Onsager's bound for 80 line charges in a round harmonic trap

80 classical line charges (or point vortices) move in a plane: 25 of kind A (charge q = 3, stiffness s = 1), 30 of kind B (charge q = 1, stiffness s = 4) and 25 of kind C (charge q = 1, stiffness s = 8). A pair at distance r has the energy −qq′ ln r, and the trap gives each particle qsρ²/2, where ρ is its distance from the centre. Enclose the lowest energy E₀.

Bounds are rounded outwards (lower ones down, upper ones up). Percentage gaps come from the printed bounds, and shares of the gap are rounded so that they add up.

Onsager's idea is to smear each charge over a disc of radius a. By Newton's theorem that can only lower the repulsions, and it adds the self-energy q²(1/8 − ½ ln a). The result is a charged fluid, whose energy is convex in its density, so it can't lie below the fluid's equilibrium.

The fluid. A layer that encloses the charge y balances at ρ² = y/s, and adds (y/2)(1 − ln(y/s)) per unit charge, whose integral is y²(3/8 − ¼ ln(y/s)). Stiffer kinds lie inside, with empty gaps between them.
kind | y | ρ | energy
C | 0 to 25 | 0 to 1.768 | 56.338
B | 25 to 55 | 2.5 to 3.708 | −795.820
A | 55 to 130 | 7.416 to 11.402 | −12331.662
The total is −13071.144.

Smearing also raises a particle's trap energy by (1/4)qsa². The two costs are least at a² = q/s, when the disc has the fluid's density, and then total q²(3/8 − ½ ln a). The table uses the unrounded a.
kind | a | cost each | cost in all
A | 1.7321 | 0.90312 | 22.578
B | 0.5 | 0.72157 | 21.647
C | 0.3536 | 0.89486 | 22.372
Subtracting 66.597 gives E₀ ≥ −13137.75.

The best of 300 numerical descents gives −13137.75 ≤ E₀ ≤ −13130.53. Its particles lie at these ρ:
kind | fluid | crystal | 2a | median distance to the nearest particle of any kind
A | 7.42–11.40 | 12 at 8.65–8.80, 2 at 9.95, 11 at 10.25–10.29 | 3.46 | 2.80
B | 2.50–3.71 | 15 at 2.87–2.90, 15 at 3.38–3.39 | 1.00 | 0.82
C | 0.00–1.77 | 3 at 0.37, 8 at 0.84–0.96, 14 at 1.45–1.51 | 0.71 | 0.61

Overlapping discs account for 13.5% of the gap (uncertified, from unrounded values): 25 AA pairs within 3.46, the closest at 2.61 (12.1%); 30 BB pairs within 1.00, the closest at 0.82 (1.1%) and 41 CC pairs within 0.71, the closest at 0.59 (0.3%). The rest is the smeared crystal's energy above the fluid's. Relative to Σq² = 280, the gap is 2.6%. Other shapes, each at its best size, do no better:
smearing | lower bound | gap
hollow rings | −13151.3 | 7.4%
Gaussian clouds | −13143.2 | 4.5%
discs of one radius, 0.842 | −13200.3 | 25%